Size consistency of a 2-RDM bound: one C–N σ bond and two lone pairs of cytosine with its N1–C2 bond stretched to 1.80 Å, far from a copy

A. Cytosine (C₄H₅N₃O, SMILES Nc1cc[nH]c(=O)n1, with its heavy atoms numbered from the left), with its N1–C2 bond stretched from 1.35 to 1.80 Å. We keep 6 electrons in 4 atom-centred combinations of RHF/6-31G orbitals, and freeze the other 52. They are 1 = sp(N8), 2 = sp(N1→C2), 3 = sp(C2→N1), 4 = p(N1).

B is a copy of A, with orbitals 5, 6, 7 and 8.

H = Σ h_pq E_pq + ½ Σ (pq|rs)(E_pq E_rs − δ_qr E_ps), where E_pq = a_p†a_q + b_p†b_q, and a and b annihilate up and down electrons. Our bounds are for this finite model, defined by these rounded integrals, with h_pq = h_qp, (pq|rs) = (qp|rs) = (rs|pq) and all others zero. All energies are in millihartree.
h11 = −2155, h22 = −2637, h33 = −2191, h44 = −2359, h55 = −2155, h66 = −2637, h77 = −2191, h88 = −2359, h12 = −2, h13 = −53, h23 = −234, h56 = −2, h57 = −53, h67 = −234
(11|11) = 756, (11|22) = 215, (11|33) = 308, (11|44) = 197, (22|22) = 803, (22|33) = 419, (22|44) = 618, (33|33) = 743, (33|44) = 336, (44|44) = 624, (55|55) = 756, (55|66) = 215, (55|77) = 308, (55|88) = 197, (66|66) = 803, (66|77) = 419, (66|88) = 618, (77|77) = 743, (77|88) = 336, (88|88) = 624
(13|13) = 3, (23|23) = 10, (24|24) = 53, (34|34) = 5, (57|57) = 3, (67|67) = 10, (68|68) = 53, (78|78) = 5
(11|12) = 8, (11|13) = −5, (11|23) = −5, (22|12) = 5, (22|13) = −9, (22|23) = −9, (33|12) = 1, (33|13) = −13, (33|23) = −2, (44|12) = 4, (44|13) = −6, (44|23) = −10, (55|56) = 8, (55|57) = −5, (55|67) = −5, (66|56) = 5, (66|57) = −9, (66|67) = −9, (77|56) = 1, (77|57) = −13, (77|67) = −2, (88|56) = 4, (88|57) = −6, (88|67) = −10
(12|23) = −1, (13|23) = −1, (14|24) = −1, (24|34) = 4, (56|67) = −1, (57|67) = −1, (58|68) = −1, (68|78) = 4

A and B are so far apart that they don't interact, but we treat them as one system, with one electron added, so N = 13. Does the error of a lower bound add over the two, and how cheaply can we bound the energy E of the lowest doublet to within 0.5, using no density matrix that covers a whole molecule? The variational 2-RDM (two-electron reduced density matrix) lower bound, or bootstrap, is a semidefinite program. Its unknowns are the one- and two-body moments (expectation values), and it minimizes ⟨H⟩ under conditions that the true state meets. The moments that it finds, the minimizer, need not be those of any state. They can be taken real, and averaged over spin rotations, the changes of orbitals' signs that leave H unchanged and a common phase of A's orbitals. For an open shell, averaging over rotations makes the program smaller but the bound weaker. We start with the sum rules ⟨N⟩ = 13, ⟨E_pq N⟩ = 13⟨E_pq⟩ and ⟨S²⟩ = ¾, and with ⟨O†O⟩ ≥ 0 for every O that removes two electrons (the P condition), adds two (Q) or moves one (G). At each step we try further conditions, going on to larger ones, up to a limit, if none gains much. We shortlist them by their results, and from that list keep the cheapest that meets the target, or else the cheapest that gains at least three quarters as much as the best.

For orbital 1, say, α1 = a1†a1, β1 = b1†b1, α1′ = 1 − α1, n1 = E11, m1 = 2 − n1, q1 = n1 − 1, S1 is its spin, and z1 and s1 project on zero and single occupation. A configuration lists the number of electrons in each orbital. The upper bound comes from a trial state, here an equal mixture of the two degenerate lowest doublet eigenvectors, at −17241.04. Its main configurations, with their weights rounded down, are 22122112 17.0%, 21122212 17.0%, 21222112 13.5%, 21122122 13.5%, 22122202 6.0%, 22022212 6.0%. Numbers are computed in floating point unless they are called proved. Proved bounds are rounded outwards. Unproved energies and gains can be off by 1 in their last digit, as we round them so that they add up. Working uses the printed numbers, an expectation value given without working uses the unrounded moments, and a 0 may be a small number rounded.

The best way to share the electrons is A with 6 electrons and spin 0, at −8790.192, and B with 7 electrons and spin ½, at −8450.845, or the reverse. On each alone, P, Q and G leave gaps of 0.00 and 0.00, which add up to 0.00. H has no terms that link A and B, so equally good minimizers can differ in the moments that do, and a difference or violation there may cost no energy.

Step 1. P, Q and G give −17281.06, which leaves a gap of 40.02. We show a few of the moments, rounded, in units of 10⁻³. We mostly pick ones that differ a lot from the trial state's, or that a test below depends on.
moment | meaning | trial state | minimizer
m4 | holes in p(N1) of A | 0 | 95
m8 | holes in p(N1) of B | 0 | 95
q2m4 | excess electrons in sp(N1→C2) of A times holes in p(N1) of A | 0 | 95
q3m4 | excess electrons in sp(C2→N1) of A times holes in p(N1) of A | 0 | 95
q6m8 | excess electrons in sp(N1→C2) of B times holes in p(N1) of B | 0 | 95
q7m8 | excess electrons in sp(C2→N1) of B times holes in p(N1) of B | 0 | 95
E32² | a pair from sp(N1→C2) of A to sp(C2→N1) of A | 165 | 116
Against the trial state, the minimizer changes the terms of H that move no electrons by −100.9. Among the others, it saves most on moving a pair from sp(N1→C2) of A to sp(C2→N1) of A (−0.5), then a pair from sp(N1→C2) of B to sp(C2→N1) of B (−0.5), then a pair from p(N1) of A to sp(N1→C2) of A (−0.2).

From the trial state to the minimizer, A's mean number of electrons goes 6.5000 → 6.5000, its variance 0.2500 → 0.0441 and its squared spin 0.3750 → 0.5294. A's energy changes by −20.01, and B's by −20.01.

At each step we separately build a bound on each molecule's own energy, and may reserve a numbered test for one of them, even if other kinds of test promise more. To find the other numbered tests, we scan thousands of simple inequalities at the minimizer, and pick a few that it breaks, favouring short ones with a large estimated gain.

(1) X = q2 + q3 − m1 − m4, the electrons in molecule A less 6, takes integer values, so X² ≥ X.
⟨X⟩ = ⟨q2 + q3 − m1 − m4⟩ = 375 + 239 − 19 − 95 = 500
⟨X²⟩ = ⟨2 + m1 + m4 + 2 z1 − s2 − s3 + 2 z4 − 2 m1q2 − 2 m1q3 + 2 m1m4 + 2 q2q3 − 2 q2m4 − 2 q3m4⟩ = 2000 + 19 + 95 + 2(0) − 540 − 604 + 2(1) − 2(13) − 2(15) + 2(0) + 2(−122) − 2(95) − 2(95) = 292
⟨½X(X − 1)⟩ = ½(292) − ½(500) = −104, which is impossible. The trial state gives 0.

(2) X = α6 + β6 + α7 + β7 − α8′ − 2 takes integer values, so X(X − 1) ≥ 0.
⟨½X(X − 1)⟩ = ⟨3 − 2 α6 − 2 β6 − 2 α7 − 2 β7 + 3 α8′ + α6β6 + α6α7 + β6α7 + α6β7 + β6β7 − α6α8′ − β6α8′ + α7β7 − α7α8′ − β7α8′⟩ = 3000 − 2(687) − 2(687) − 2(620) − 2(620) + 3(47) + 418 + 307 + 439 + 439 + 307 − 47 − 47 + 318 − 47 − 47 = −47, which is impossible. The trial state gives 5.2.

(3) Let F be the part of H on molecule B.
Diagonalizing it for each number of electrons and spin that can occur there, and rounding down to eighths, shows that F is at least: (0, 0) 0, (1, ½) −2738.25, (2, 0) −4838.25, (2, 1) −4680.625, (3, ½) −6519.625, (3, 3/2) −6326, (4, 0) −7676.625, (4, 1) −7679.75, (4, 2) −7320, (5, ½) −8420.875, (5, 3/2) −8096.375, (6, 0) −8790.25, (6, 1) −8536.25, (7, ½) −8450.875, (8, 0) −7528.
With X = n5 + n6 + n7 + n8 − 7, it follows that F ≥ L = −8451.25 + 339 X. This is a subsystem constraint.
As plain numbers, the minimizer has ⟨F⟩ = −8640.53 and ⟨X⟩ = −0.5, so ⟨F − L⟩ = −8640.53 + 8451.25 − 339(−0.5) = −19.78, which is impossible. The trial state gives 0.23.

Erdahl's T1 condition is ⟨O†O + OO†⟩ ≥ 0 for any sum O of products of three annihilators. The three-body terms cancel. T2 is like T1, but for products of a creator followed by two annihilators. T2′ extends T2 by letting each of its two squares add its own single annihilators, on any of the same orbitals, to O. Braces limit O to some orbitals. Three sets in braces give the orbitals for each of O's three factors. We can ask that a few orbitals have a positive reduced density matrix, with only the electron numbers and spins that the other orbitals can complete. Its higher moments are new unknowns, shared with any other condition on those orbitals.
A condition's cost is its number of Lagrange multipliers: one for an equation or inequality, and r(r + 1)/2 for each spin block with r rows, which makes 6304 for P, Q and G. Its least eigenvalue is that of its matrix at the current minimizer, in the moments' units, with a row for each distinct product of operators. Its gain is the rise in the bound when we add it and solve again. A density matrix has a row for each allowed state. Higher moments are chosen to make the least eigenvalue as large as possible, even where kept conditions share them.
We usually include T1 or T2 on one whole molecule, drawn at random. To search for good orbitals for another condition, we estimate the gains of many choices, solve with up to three of the most promising, and list the best. Other candidates may just take the orbitals of a numbered test. In all we solve with 12 conditions, and list 9.
condition | cost | least eigenvalue | gain
(3) alone | 1 | – | 18.49
(1) alone | 1 | – | 37.96
(2) alone | 1 | – | 21.95
density matrix of {6,7,8} | 70 | −11 | 30.93
density matrices of {2,3,8} and {4,6,7} | 140 | −0.86 | 0.58
T2 on {6,7,8}†{6,7}{5,6,7,8} | 786 | −2.3 | 0.36
T1 on {1,2,3,4,7} | 875 | −47 | 23.94
T2′ on {1,2,3,4}†{2,3}{2,3,4} | 898 | −2.8 | 0.37
T2 on {1,2,3,4} | 2380 | −2.7 | 0.51
We keep (1) alone, and the gap falls to 2.06.

Step 2. The unit is now 10⁻⁴.
moment | meaning | trial state | minimizer
s6 | sp(N1→C2) of B singly occupied | 5389 | 5463
s7 | sp(C2→N1) of B singly occupied | 5933 | 6007
S2·S6 | spin correlation of sp(N1→C2) of A and sp(N1→C2) of B | 0 | −31
S3·S7 | spin correlation of sp(C2→N1) of A and sp(C2→N1) of B | 0 | −35
E24² | a pair from p(N1) of A to sp(N1→C2) of A | −67 | −87

A's mean number of electrons goes 6.5000 → 6.5000, its variance 0.2500 → 0.2500 and its squared spin 0.3750 → 0.3880. A's energy changes by −1.03, and B's by −1.03.

(4) Let F be the part of H on molecule B.
Diagonalizing it for each number of electrons and spin that can occur there shows that F is at least: (0, 0) 0, (1, ½) −2738.25, (2, 0) −4838.25, (2, 1) −4680.625, (3, ½) −6519.625, (3, 3/2) −6326, (4, 0) −7676.625, (4, 1) −7679.75, (4, 2) −7320, (5, ½) −8420.875, (5, 3/2) −8096.375, (6, 0) −8790.25, (6, 1) −8536.25, (7, ½) −8450.875, (8, 0) −7528.
With X = n5 + n6 + n7 + n8 − 6 and T = S5 + S6 + S7 + S8, it follows that F ≥ L = −8790.25 + 45 X + 199 X² + 127 T².
As plain numbers, the minimizer has ⟨F⟩ = −8621.55, ⟨X⟩ = 0.5, ⟨X²⟩ = 0.5 and ⟨T²⟩ = 0.388, so ⟨F − L⟩ = −8621.55 + 8790.25 − 45(0.5) − 199(0.5) − 127(0.388) ≈ −2.58, which is impossible. The trial state gives 0.11.

We solve with 7 conditions, and list 6.
condition | cost | least eigenvalue | gain
(4) alone | 1 | – | 0.98
T2 on {6,7} | 39 | −18 | 0.34
T2′ on {6,7} | 81 | −18 | 0.35
density matrices of {2,6,7} and {6,7,8} | 140 | −4.6 | 0.68
T1 on {1,2,3,4,6} | 875 | −37 | 1.03
T2 on {1,2,3,4} | 2380 | −19 | 0.67
The last addition has raised the gain of T2 on {1,2,3,4} from 0.51 to 0.67. We keep (4) alone, and the gap falls to 1.08.

Step 3.
moment | meaning | trial state | minimizer
s2 | sp(N1→C2) of A singly occupied | 5389 | 5448
s3 | sp(C2→N1) of A singly occupied | 5933 | 6000
S2·S6 | spin correlation of sp(N1→C2) of A and sp(N1→C2) of B | 0 | −23
S2·S7 | spin correlation of sp(N1→C2) of A and sp(C2→N1) of B | 0 | −28
E76 | an electron from sp(N1→C2) of B to sp(C2→N1) of B | 7118 | 7153

A's mean number of electrons goes 6.5000 → 6.5081, its variance 0.2500 → 0.2499 and its squared spin 0.3750 → 0.3942. A's energy changes by +1.74, and B's by −2.82.

(5) Let F be the part of H on molecule A.
Diagonalizing it for each number of electrons and spin that can occur there shows that F is at least: (0, 0) 0, (1, ½) −2738.25, (2, 0) −4838.25, (2, 1) −4680.625, (3, ½) −6519.625, (3, 3/2) −6326, (4, 0) −7676.625, (4, 1) −7679.75, (4, 2) −7320, (5, ½) −8420.875, (5, 3/2) −8096.375, (6, 0) −8790.25, (6, 1) −8536.25, (7, ½) −8450.875, (8, 0) −7528.
With X = n1 + n2 + n3 + n4 − 7 and T = S1 + S2 + S3 + S4, it follows that F ≥ L = −8546.125 + 444 X + 199 X² + 127 T².
As plain numbers, the minimizer has ⟨F⟩ = −8618.78, ⟨X⟩ = −0.4919, ⟨X²⟩ = 0.4919 and ⟨T²⟩ = 0.3942, so ⟨F − L⟩ = −8618.78 + 8546.125 − 444(−0.4919) − 199(0.4919) − 127(0.3942) ≈ −2.2, which is impossible. The trial state gives 0.48. Mixing in 2.2/2.68 ≈ 82% of the trial state would repair it, so alone it can close at most that much of the gap.

We solve with 8 conditions, and list 6.
condition | cost | least eigenvalue | gain
(5) alone | 1 | – | 0.63
T2 on {2,3} | 39 | −18 | 0.33
density matrices of {1,2,3} and {2,3,7} | 140 | −8.0 | 0.91
T2′ on {1,2,3}†{2,3}{1,2,3} | 510 | −20 | 0.47
T1 on {1,2,3,4,6} | 875 | −36 | 0.96
T2 on {5,6,7,8} | 2380 | −1.6 | 0.05
We keep (5) alone, and the gap falls to 0.45.

In place of our additions, the density matrices of {1,2,3,4} and {5,6,7,8} would treat each molecule exactly, cost 594 and leave 0.00. Since H conserves A's number of electrons, we could also fix it with further sum rules, and take the least of the bounds for all possible numbers. For those nearest the trial state's, P, Q and G alone then give −15950.75 for 5, −17241.04 for 6, −17241.04 for 7 and −15950.75 for 8.

Our three additions cost 3, and meet the target. Leaving out each addition in turn would lose 39.57, 0.84 and 0.63. For comparison, P, Q and G would leave 4.51 with all of T1 at a cost of 15792, or 38.82 with all of T2′ at a cost of 164856.

For the member of the multiplet with Sz = S, which S₊ annihilates, instead of the average over rotations, P, Q and G alone would cost 18200 and leave an energy gap of 16.24.

For the conditions that we kept, the Lagrange multipliers write H as a constant plus terms with nonnegative expectation values (a sum-of-squares certificate, too long to print). Rounding them and the trial state, checking in exact arithmetic and rounding the result outwards proves −17241.49 ≤ E ≤ −17241.03.
Evaluating the certificate in the trial state shows where the remaining gap is, rounded so as to add up: 0.09 in Q, 0.13 in G, 0.05 in (4) and 0.18 in (5). The other conditions have under 0.01 each.